TE gap above band 6 of a hexagonal photonic crystal of round holes, with plane group p3

Light in the plane of an infinite crystal obeys −∇·(∇H/ε) = (2πν)² H, for the field perpendicular to the plane, where ν is 1 over the vacuum wavelength. The cell is spanned by two unit vectors 120° apart. With centres in fractional coordinates, ε = 1 in discs of radius 0.2 centred at (0.1, 3/4), (1/4, 0.35) and (0.65, 0.9); and ε = 12 elsewhere. Bound max ν₆(k) and min ν₇(k) over the Brillouin zone.

Bounds, including that on |k|, are rounded outwards (lower ones down, upper ones up). So are the percentages that bound gap/midgap, which come from the printed bounds on ν.

Wave vectors are listed in the reciprocal basis, so exp(2πi G·r) is periodic for integers G = (h, j), and |G|² = (4/3)[h² + hj + j²]. The discs fill f = 3×π×0.2²/(√3/2) ≈ 0.4353 of the cell. So 1/ε has mean 0.4824 and Fourier coefficients (11/12) × f F S, where F = 2J₁(x)/x at x = 2π|G| × radius, and S is the mean of exp(−2πi G·r) over the centres. These are the first few, with each entry calculated from unrounded values:

G | G² | x | F | S | coefficient
(1, 0) | 4/3 | 1.45 | 0.759 | 0.074 − 0.260i | 0.0223 − 0.0786i
(1, 1) | 4 | 2.51 | 0.393 | −0.391 + 0.569i | −0.0613 + 0.0892i
(2, 0) | 16/3 | 2.90 | 0.258 | −0.333 − 0.634i | −0.0343 − 0.0653i
(1, 2) | 28/3 | 3.84 | −0.002 | −0.270 + 0.196i | 0.0002 − 0.0001i
(2, 1) | 28/3 | 3.84 | −0.002 | 0.616 + 0.056i | −0.0004 − 0.00003i
(3, 0) | 12 | 4.35 | −0.087 | 0.214 + 0.119i | −0.0074 − 0.0041i
(2, 2) | 16 | 5.03 | −0.131 | 0.270 − 0.196i | −0.0141 + 0.0103i

Write [g] for a function's matrix in the kept plane waves. Ritz's method, with [1/ε], gives upper bounds. By Cauchy–Schwarz, multiplication by a positive g is at least the operator that is [1/g]⁻¹ on those waves and 0 on the rest. Apply that to g = 1/ε − 1/c, with a constant c > 12. The omitted waves then decouple and see ε = c. So replacing [1/ε] by 1/c + [1/g]⁻¹ gives lower bounds, so long as each omitted wave has |k + G|² ≥ cν².

Symmetry and time reversal leave 1/6 of the zone, a triangle with corners Γ = (0, 0), K′ = (2/3, −1/3) and K = (1/3, 1/3). There |k| ≤ 0.667, so c = (least omitted |G| − 0.667)²/0.75², rounded down, serves up to ν = 0.75. The usual inverse rule, [ε]⁻¹, is the limit c → ∞, which has no such guarantee. Where a coarse search puts the edges:

waves | next G² | c | ν₆ at M = (1/2, 0) | ν₇ at M = (1/2, 0) | ν₇ by the inverse rule | time
19 | 28/3 | 10.1 | ≤ 0.898, no lower bound | ≤ 1.005, no lower bound | 0.665 | 5 ms
61 | 76/3 | 33.8 | [0.570, 0.664] | [0.659, 0.765] | 0.673 | 14 ms
199 | 76 | 115 | [0.580, 0.617] | [0.674, 0.717] | 0.676 | 0.1 s
595 | 676/3 | 365 | [0.583, 0.602] | [0.677, 0.701] | 0.678 | 2.4 s

With 595 waves, the symmetry points and corners have:

k | vacuum ν² | ν₆ | ν₇
Γ | 0, 4/3 (×6) | [0.527, 0.548] | [0.707, 0.739]
M = (1/2, 0) | 1/3 (×2), 1 (×2), 7/3 (×4) | [0.583, 0.602] | [0.677, 0.701]
K′ | 4/9 (×3), 16/9 (×3), 28/9 (×6) | [0.572, 0.593] | [0.693, 0.716]

The quadratic form is convex in k. So on a triangle, the top Ritz value in the centre's six lowest states is greatest at a corner, and bounds ν₆ from above. Five triangles give ν₆ ≤ 0.628:

corners | its ν there
Γ, (1/3, −1/6), (1/6, 1/6) | 0.552, 0.595, 0.595
(1/6, 1/6), (1/3, −1/6), (1/3, 1/12) | 0.590, 0.594, 0.602
(1/6, 1/6), (1/3, 1/12), K | 0.599, 0.600, 0.612
(1/3, −1/6), (1/2, 0), K | 0.604, 0.608, 0.628
(1/3, −1/6), K′, (1/2, 0) | 0.607, 0.607, 0.616

For ν₇, take the lower-bound form, replace it by its tangent in k at the centre, and add a large penalty, of rank six, on its own six lowest states there. The least eigenvalue is then at most ν₇², and concave in k, so it's least at a corner. Five triangles give ν₇ ≥ 0.663:

corners | its ν there
Γ, (1/3, −1/6), (1/6, 1/6) | 0.697, 0.688, 0.687
(1/6, 1/6), (1/3, −1/6), (1/3, 1/12) | 0.691, 0.689, 0.680
(1/6, 1/6), (1/3, 1/12), K | 0.685, 0.681, 0.680
(1/3, −1/6), (1/2, 0), K | 0.676, 0.672, 0.667
(1/3, −1/6), K′, (1/2, 0) | 0.679, 0.683, 0.663

Now bisect the worst cell repeatedly, each half keeping its parent's bound if that is better.

triangles | max ν₆ ≤ | min ν₇ ≥ | gap/midgap ≥ | time
1 + 1 | 0.670 | 0.633 | not proved | 1.3 s
5 + 5 | 0.628 | 0.663 | 5.4% | 9.6 s
20 + 20 | 0.605 | 0.675 | 10.9% | 37 s
80 + 80 | 0.602 | 0.677 | 11.7% | 140 s

So 0.602 < ν < 0.677 has no TE mode. Conversely ν₆ ≥ 0.583 at M = (1/2, 0) and ν₇ ≤ 0.701 there too, which encloses both edges and limits the ratio to 18.4%. Before rounding, the cutoff's uncertainty in those two levels makes up nearly all of the enclosures' combined width. Those two Ritz states hold 91% and 83% of their electric energy where ε = 12.

With 301 waves and other sizes:

radius | max ν₆ | min ν₇
0.17 | [0.529, 0.550] | [0.578, 0.629]
0.19 | [0.562, 0.587] | [0.650, 0.683]
0.21 | [0.603, 0.636] | [0.701, 0.738]
0.23 | [0.653, 0.708] | [0.757, 0.803]

Raising ε anywhere lowers every frequency, so 0.636 < ν < 0.65 stays free of TE modes even if each radius errs independently by up to 0.01.